Ground-state conditions on ⟨Z⟩ for the mixed-field Ising model on a modulated hyperoctagon lattice, J = (0.2, 0.5, −1), g = 2, h = 1.5

Spins 1/2 with Pauli matrices X, Y, Z sit on an infinite hyperoctagon lattice with a periodic pattern of couplings. Its 3D cell has four sites (A1, A2, B1, B2), and B2(0,−1,0) is B2 shifted by (0,−1,0) cells. Each cell's six bonds form three symmetry classes:
class 1, J₁ = 0.2: A1–A2 (making dimers)
class 2, J₂ = 0.5: B1–B2 (making dimers)
class 3, J₃ = −1: A1–B1, A1–B2(0,−1,0), A2–B1(1,0,0), A2–B2(1,0,1) (making chains)
H = Σ J ZᵢZⱼ − h Σ Xᵢ − g Σ Zᵢ counts each bond once, with g = 2 and h = 1.5. Bound m(B), the mean of ⟨Z⟩ over the B sites, from both sides, for every periodic state that has the least energy per site, e.

Bounds and ranges are rounded outwards (lower ends down, upper ends up). Widths and percentages come from the printed numbers.

Let z₁, z₂, z₃ be the means of ⟨ZZ⟩ over each class, x(A), x(B) those of ⟨X⟩ over each letter's sites and m(A), m(B) those of ⟨Z⟩ over each letter's sites. Then e = 0.05 z₁ + 0.125 z₂ − z₃ − 0.75 x(A) − 0.75 x(B) − m(A) − m(B). A ground state is stationary, ⟨[H, O]⟩ = 0 for any local O. It is also stable, ⟨P†[H, P]⟩ ≥ 0, as no local operator P can lower its energy (Bratteli–Kishimoto–Robinson). Both conditions are linear in the state, so they survive averaging over symmetries.

Call B1 site 0 and its neighbours B2, A1, A2(−1,0,0) sites 1 to 3. Then
  [H, Z₀]/2i = 1.5 Y₀
  [H, Y₀]/2i = 2X₀ − 1.5 Z₀ − 0.5 X₀Z₁ + X₀Z₂ + X₀Z₃
For P = aZ₀ + ibY₀, stability reads a²(1.5 x(B)) + 2ab(1.5) + b²(2m(B) + 1.5 x(B) − 0.5 z₂ + 2z₃) ≥ 0 for all real a and b. In particular a = ±b gives 3x(B) + 2m(B) − 0.5 z₂ + 2z₃ + 3 ≥ 0 and 3x(B) + 2m(B) − 0.5 z₂ + 2z₃ − 3 ≥ 0.
Stationarity of Y₀Z₁, with equivalent strings merged, is
  −0.5 x(B) + 2⟨X₀Z₁⟩ + 1.5 ⟨Y₀Y₁⟩ − 1.5 z₂ + 2⟨X₀Z₁Z₂⟩ = 0.

Any state bounds e from above. These repeat a unit along the given cell vectors, perhaps with commuting or disjoint gates on top, so that interval arithmetic can evaluate them on the infinite lattice.
optimized unit | repeated by | e ≤
four unentangled spins | (1,0,0) (0,1,0) (0,0,1) | −3.1265
four spins with 6 commuting gates exp(−iθSᶻSᶻ), one a bond, in local axes | (1,0,0) (0,1,0) (0,0,1) | −3.1286
one 16-site cluster | (1,2,1) (1,1,−1) (1,0,1) | −3.1284
one 16-site cluster joined by two 4-site gates | (1,2,1) (1,1,−1) (1,0,1) | −3.1285

The matrix ⟨P†Q⟩ over any list of operators is positive semidefinite in every state. A ground state averaged over symmetries keeps its energy, so entries can be equated under translations and 4 point operations, and many vanish or coincide by spin symmetries and time reversal. Optimizing over the remaining entries, or moments, is a semidefinite program, whose dual certificate is verified in interval arithmetic. Lists are centred on A1 and B1, with 1 included, and reach is the sum of an operator's sites' distances from the centre, in bonds. This positivity uses X, Y, Z to reach 2 (30+30); H's own bond strings to reach 3 (9+9); other Pauli strings on bonds to reach 1 (24+24); products of spins two steps apart to reach 2 (81+81). Stability uses X, Y, Z to reach 1 (12+12); bond strings to reach 1 (27+27). The equations come from those short products O of two listed operators whose commutator needs no new moment. Each row minimizes and maximizes m(B), and also e where no trial energy is assumed.
row | constraints | moments | equations | m(B) | width, of the possible 2 | e | seconds for m(B)
1 | positivity, and e at most the unentangled state's | 1415 | 0 | 0.890 to 0.931 | 2.1% | ≥ −3.1288 | 6
2 | positivity, and e at most the best trial state's | 1415 | 0 | 0.907 to 0.916 | 0.45% | ≥ −3.1288 | 6
3 | positivity and stationarity, with no trial state | 1415 | 78 | −0.824 to 0.912 | 87% | −3.1288 to 2.1728 | 4
4 | row 3, and stability for P on one site | 1415 | 78 | 0.908 to 0.912 | 0.20% | −3.1287 to −3.1229 | 6
5 | row 3, and stability for sums of one-site operators | 1415 | 78 | 0.911 to 0.912 | 0.050% | −3.1287 to −3.1285 | 6
6 | row 5, with bond strings in those sums | 1415 | 78 | 0.911 to 0.912 | 0.050% | −3.1287 to −3.1286 | 6
7 | row 6 without stationarity | 1415 | 0 | 0.911 to 0.912 | 0.050% | −3.1288 to −3.1286 | 6
8 | row 6, and e at most the best trial state's | 1415 | 78 | 0.911 to 0.912 | 0.050% | ≥ −3.1287 | 6
9 | row 8 with longer lists | 3226 | 372 | 0.911 to 0.912 | 0.050% | ≥ −3.1287 | 57

A row inherits any bound of a row whose constraints it includes, where that is tighter than its own solve gave. Row 9 takes H's own bond strings to reach 5 (21+21); three-spin products to reach 2 (81+81) for positivity and X, Y, Z to reach 2 (30+30) for stability. The trial energy alone (row 2) leaves a window of 0.009, stability and stationarity alone (row 6) leave 0.001, and together (row 8) they leave 0.001.

The rows' certificates aren't printed. Row 4 gives the best lower bound on e, and a trial state the best upper one. So −3.1287 ≤ e ≤ −3.1286. Diagonalizing 16 sites with periods (1,2,1) (1,0,1) (1,0,−1) gives an uncertified −3.1287.
The result is 0.911 ≤ m(B) ≤ 0.912, from row 5. The unentangled state has 0.915, which is ruled out, and the best trial state has 0.911. Row 8 also bounds other symmetry-averaged means:
mean | proved range
z₁ | 0.849 to 0.850
z₂ | 0.828 to 0.830
z₃ | 0.845 to 0.846
ZZ on A1–B2 (2 steps apart) | 0.840 to 0.841
ZZ on A1–A2(−1,0,0) (2 steps apart) | 0.850 to 0.851
ZZ on A1–B2(1,0,0) (3 steps apart) | 0.839 to 0.842

At other fields, row 6 needs no trial state to give:
h | m(B) | e | width of e's range, relative to its lower end
0.5 | 0.989 to 0.990 | −2.8595 to −2.8590 | 0.017%
1 | 0.959 to 0.960 | −2.9614 to −2.9612 | 0.0068%
2 | 0.848 to 0.849 | −3.3570 to −3.3569 | 0.0030%
2.5 | 0.777 to 0.778 | −3.6391 to −3.6389 | 0.0055%
3.5 | 0.634 to 0.635 | −4.3301 to −4.3300 | 0.0023%